Free fermions in disguise: an open chain of eight spins with multi-spin terms

Each site has a spin ½ with Pauli matrices X, Y, Z, and a string is a product of these. Enclose the lowest eigenvalue E₀ of
  (a) H = −X₁ − Z₁X₂ − Z₁Z₂X₃ − 2Z₃X₄ − Z₃Z₄X₅ − 2Z₄Z₅X₆ − Z₆X₇ − 2Z₆Z₇X₈
  (b) H = −2X₁ − 3Z₁X₂ − 2Z₁Z₂X₃ − 3Z₃X₄ − 3Z₃Z₄X₅ − 3Z₄Z₅X₆ − 3Z₆X₇ − 2Z₆Z₇X₈
  (c) H = −X₁ − 2Z₁X₂ − Z₁Z₂X₃ − 2Z₃X₄ − Z₃Z₄X₅ − Z₄Z₅X₆ − 2Z₆X₇ − Z₆Z₇X₈

Bounds, including intermediate ones, are rounded outwards (lower ones down, upper ones up). Percentages come from the rounded numbers as printed.

(a) A sum Σ aP of mutually anticommuting strings squares to Σ a², so it is at least −√(Σ a²). Splitting the terms into such groups,
  −X₁ − Z₁X₂ ≥ −√(1 + 1) = −√2
  −Z₁Z₂X₃ − 2Z₃X₄ − Z₃Z₄X₅ ≥ −√(1 + 4 + 1) = −√6
  −2Z₄Z₅X₆ − Z₆X₇ − 2Z₆Z₇X₈ ≥ −√(4 + 1 + 4) = −3
and E₀ ≥ −3 − √2 − √6 ≥ −6.8638.

Among earlier terms, the j-th anticommutes with just those from number k on, where k = 1, 1, 3, 3, 4, 6, 6 for j = 2 to 8. As k never falls, the anticommutation graph is a unit interval graph, with no claw and no chordless cycle beyond triangles. By the theorem of Fendley and of Elman, Chapman and Flammia, the levels are then all the sums Σ ±ε, where the 1/ε² are the roots of Q(u), the sum over commuting subsets of terms of Π(−u·coefficient²). Let Qⱼ be Q for the first j terms. A subset either omits the j-th term or omits its neighbours. From Q₀ = 1,
  Q₁ = Q₀ − uQ₀ = 1 − u
  Q₂ = Q₁ − uQ₀ = 1 − 2u
  Q₃ = Q₂ − uQ₀ = 1 − 3u
  Q₄ = Q₃ − 4uQ₂ = 1 − 7u + 8u²
  Q₅ = Q₄ − uQ₂ = 1 − 8u + 10u²
  Q₆ = Q₅ − 4uQ₃ = 1 − 12u + 22u²
  Q₇ = Q₆ − uQ₅ = 1 − 13u + 30u² − 10u³
  Q₈ = Q₇ − 4uQ₅ = 1 − 17u + 62u² − 50u³
So x = ε² is a root of x³ − 17x² + 62x − 50:
  1.06 < ε < 1.07, where it goes from about −0.38 to 0.20
  1.89 < ε < 1.9, where it goes from about 0.13 to −0.68
  3.5 < ε < 3.51, where it goes from about −3.3 to 3.5

Hence E₀ ≥ −1.07 − 1.9 − 3.51 = −6.48 and E₀ ≤ −6.450, with a gap of at least 2.12 to the next distinct level. Numerically (uncertified) E₀ ≈ −6.4631, so the first bound was 6.2% too low.

(b) Grouping the terms,
  −2X₁ − 3Z₁X₂ − 2Z₁Z₂X₃ ≥ −√(4 + 9 + 4) = −√17
  −3Z₃X₄ − 3Z₃Z₄X₅ − 3Z₄Z₅X₆ ≥ −√(9 + 9 + 9) = −3√3
  −3Z₆X₇ − 2Z₆Z₇X₈ ≥ −√(9 + 4) = −√13
and E₀ ≥ −3√3 − √13 − √17 ≥ −12.9249.

From Q₀ = 1,
  Q₁ = Q₀ − 4uQ₀ = 1 − 4u
  Q₂ = Q₁ − 9uQ₀ = 1 − 13u
  Q₃ = Q₂ − 4uQ₀ = 1 − 17u
  Q₄ = Q₃ − 9uQ₂ = 1 − 26u + 117u²
  Q₅ = Q₄ − 9uQ₂ = 1 − 35u + 234u²
  Q₆ = Q₅ − 9uQ₃ = 1 − 44u + 387u²
  Q₇ = Q₆ − 9uQ₅ = 1 − 53u + 702u² − 2106u³
  Q₈ = Q₇ − 4uQ₅ = 1 − 57u + 842u² − 3042u³
So x = ε² is a root of x³ − 57x² + 842x − 3042:
  2.32 < ε < 2.33, where it goes from about −5.4 to 9.2
  3.96 < ε < 3.97, where it goes from about 1.2 to −15
  5.99 < ε < 6, where it goes from about −20 to 54

Hence E₀ ≥ −2.33 − 3.97 − 6 = −12.3 and E₀ ≤ −12.270, with a gap of at least 4.64 to the next distinct level. Numerically E₀ ≈ −12.2772, so the first bound was 5.3% too low.

(c) Grouping the terms,
  −X₁ − 2Z₁X₂ ≥ −√(1 + 4) = −√5
  −Z₁Z₂X₃ − 2Z₃X₄ − Z₃Z₄X₅ ≥ −√(1 + 4 + 1) = −√6
  −Z₄Z₅X₆ − 2Z₆X₇ − Z₆Z₇X₈ ≥ −√(1 + 4 + 1) = −√6
and E₀ ≥ −√5 − 2√6 ≥ −7.1351.

From Q₀ = 1,
  Q₁ = Q₀ − uQ₀ = 1 − u
  Q₂ = Q₁ − 4uQ₀ = 1 − 5u
  Q₃ = Q₂ − uQ₀ = 1 − 6u
  Q₄ = Q₃ − 4uQ₂ = 1 − 10u + 20u²
  Q₅ = Q₄ − uQ₂ = 1 − 11u + 25u²
  Q₆ = Q₅ − uQ₃ = 1 − 12u + 31u²
  Q₇ = Q₆ − 4uQ₅ = 1 − 16u + 75u² − 100u³
  Q₈ = Q₇ − uQ₅ = 1 − 17u + 86u² − 125u³
So x = ε² is a root of x³ − 17x² + 86x − 125:
  1.59 < ε < 1.6, where it goes from about −0.078 to 0.53
  2.34 < ε < 2.35, where it goes from about 0.37 to −0.11
  2.99 < ε < 3, where it goes from about −0.34 to 1.0

Hence E₀ ≥ −1.6 − 2.35 − 3 = −6.95 and E₀ ≤ −6.920, with a gap of at least 3.18 to the next distinct level. Numerically E₀ ≈ −6.9317, so the first bound was 2.9% too low.